Ground-state bootstrap of three planar rotors with cosine coupling

The angles φⱼ have period 2π, and nⱼ = −i ∂/∂φⱼ has no cut-off. H = n₁² + n₂² + n₃² + V, with
  V = −cos 2φ₁ + 2 cos(φ₁ + φ₂) + cos(φ₁ + φ₃) − cos 2φ₂ + cos(φ₂ − φ₃) − cos 2φ₃.
Bound the ground energy E₀ on both sides.

Bounds are rounded outwards (lower ones down, upper ones up). Gaps and growth factors come from the printed numbers.

The ground state is invariant under (φ₁, φ₂, φ₃) → (−φ₁, −φ₂, −φ₃), (φ₁, φ₂, φ₃) → (φ₁ + π, φ₂ + π, φ₃ + π) and (φ₁, φ₂) → (−φ₂, −φ₁). For an angle θ, write i[H, θ] = 2κm with [θ, m] = i, and V′ = i[m, V]. The stationarity of m sin tθ is the recursion 2κt⟨m cos tθ m⟩ = ⟨V′ sin tθ⟩ − ½κt³⟨cos tθ⟩. For instance, at t = 1:
  θ = 2φ₁: κ = 4, m = 0.5n₁, V′ = sin 2φ₁ − sin(φ₁ + φ₂) − 0.5 sin(φ₁ + φ₃)
    ⟨m cos θ m⟩ = (2 − 8⟨cos 2φ₁⟩ − ⟨cos(φ₁ − φ₃)⟩ − 2⟨cos(φ₁ − φ₂)⟩ − 2⟨cos 4φ₁⟩ + 2⟨cos(3φ₁ + φ₂)⟩ + ⟨cos(3φ₁ + φ₃)⟩)/32
  θ = φ₁ + φ₂: κ = 2, m = 0.5n₁ + 0.5n₂, V′ = sin 2φ₁ − 2 sin(φ₁ + φ₂) − 0.5 sin(φ₁ + φ₃) + sin 2φ₂ − 0.5 sin(φ₂ − φ₃)
    ⟨m cos θ m⟩ = (−4 − 4⟨cos(φ₁ + φ₂)⟩ − ⟨cos(φ₁ + φ₃)⟩ + 4⟨cos(φ₁ − φ₂)⟩ − ⟨cos(φ₂ − φ₃)⟩ − 2⟨cos(3φ₁ + φ₂)⟩ + 4⟨cos(2φ₁ + 2φ₂)⟩ + ⟨cos(2φ₁ + φ₂ + φ₃)⟩ − 2⟨cos(φ₁ + 3φ₂)⟩ + ⟨cos(φ₁ + 2φ₂ − φ₃)⟩)/16
  θ = φ₁ + φ₃: κ = 2, m = 0.5n₁ + 0.5n₃, V′ = sin 2φ₁ − sin(φ₁ + φ₂) − sin(φ₁ + φ₃) + 0.5 sin(φ₂ − φ₃) + sin 2φ₃
    ⟨m cos θ m⟩ = (−2 − ⟨cos(φ₁ + φ₂)⟩ − 4⟨cos(φ₁ + φ₃)⟩ + 4⟨cos(φ₁ − φ₃)⟩ − 2⟨cos(φ₂ − φ₃)⟩ − 2⟨cos(3φ₁ + φ₃)⟩ + 2⟨cos(2φ₁ + φ₂ + φ₃)⟩ + 2⟨cos(2φ₁ + 2φ₃)⟩ − 2⟨cos(φ₁ + 3φ₃)⟩ + ⟨cos(φ₁ − φ₂ + 2φ₃)⟩)/16

For a real periodic F, H is the local energy ε = (H exp F)/exp F plus a positive form in the operators ∂ⱼ − ∂ⱼF. Take
  F = 0.22 cos 2φ₁ − 0.37 cos(φ₁ + φ₂) − 0.18 cos(φ₁ + φ₃) + 0.22 cos 2φ₂ − 0.18 cos(φ₂ − φ₃) + 0.21 cos 2φ₃
  ∂₁F = −0.44 sin 2φ₁ + 0.37 sin(φ₁ + φ₂) + 0.18 sin(φ₁ + φ₃)
  ∂₂F = 0.37 sin(φ₁ + φ₂) − 0.44 sin 2φ₂ + 0.18 sin(φ₂ − φ₃)
  ∂₃F = 0.18 sin(φ₁ + φ₃) − 0.18 sin(φ₂ − φ₃) − 0.42 sin 2φ₃
  ε = −0.4835 − 0.12 cos 2φ₁ + 1.2276 cos(φ₁ + φ₂) + 0.5734 cos(φ₁ + φ₃) + 0.1548 cos(φ₁ − φ₃) + 0.3256 cos(φ₁ − φ₂) − 0.12 cos 2φ₂ + 0.1548 cos(φ₂ + φ₃) + 0.5734 cos(φ₂ − φ₃) − 0.16 cos 2φ₃ + 0.0968 cos 4φ₁ − 0.1628 cos(3φ₁ + φ₂) − 0.0792 cos(3φ₁ + φ₃) + 0.1369 cos(2φ₁ + 2φ₂) + 0.0666 cos(2φ₁ + φ₂ + φ₃) + 0.0324 cos(2φ₁ + 2φ₃) − 0.1628 cos(φ₁ + 3φ₂) + 0.0666 cos(φ₁ + 2φ₂ − φ₃) − 0.0756 cos(φ₁ + 3φ₃) + 0.0324 cos(φ₁ − φ₂ + 2φ₃) + 0.0968 cos 4φ₂ − 0.0792 cos(3φ₂ − φ₃) + 0.0324 cos(2φ₂ − 2φ₃) − 0.0756 cos(φ₂ − 3φ₃) + 0.0882 cos 4φ₃
A sum of squares proves ε ≥ −2.02, so E₀ ≥ −2.02.

At level L, an operator O combines products of up to L of V's exponentials, and of up to L − 1 with one nⱼ. Every state has ⟨O†O⟩ ≥ 0, and the ground state is stationary and has ⟨O†[H, O]⟩ ≥ 0 too. The least and greatest ⟨H⟩ that they allow bound E₀, by exactly checked semidefinite duals. The gap is from the lower bound to the best trial energy, relative to the energy gained from V, −E₀ ≈ 1.36.

L | operators | lower, from ⟨O†O⟩ alone | lower | upper | gap | seconds
1 | 16 | −1.89 | −1.72 | none | 0.26 | 0.2
2 | 106 | −1.389 | −1.3692 | 1.24 | 0.0045 | 12

Trial states give E₀ ≤ −1.13 (a product state) and E₀ ≤ −1.3631 (all |nⱼ| ≤ 9). With constraints left out at level 2:

restriction | lower | distance from the best trial energy grows by
only multiples of one term's angle | −1.417 | ×8.8
no new operator uses 2φ₁ or 2φ₂ | −1.50 | ×22
no new operator uses 2φ₃ | −1.381 | ×2.9

The constraints bound other means too. The last two columns are uncertified.

mean of | certified at level 2, with ⟨H⟩ ≤ the trial energy | an optimum of ⟨O†O⟩ ≥ 0 at level 1 | product state
cos(φ₁ + φ₂) | [−0.662, −0.597] | −0.47 | −0.65
cos(φ₁ + φ₃) | [−0.104, −0.070] | −0.21 | 0 within 10⁻⁴
cos 2φ₁ | [0.329, 0.383] | 0.50 | 0.45
n₁² | [0.400, 0.482] | 0.33 | 0.59

Second-order perturbation theory gives −1.875, which is provably too low. The harmonic approximation min V + ½Σω, with min V ≈ −5 and ω ≈ 2.59, 2.83, 4.16, gives −0.21, which is provably too high.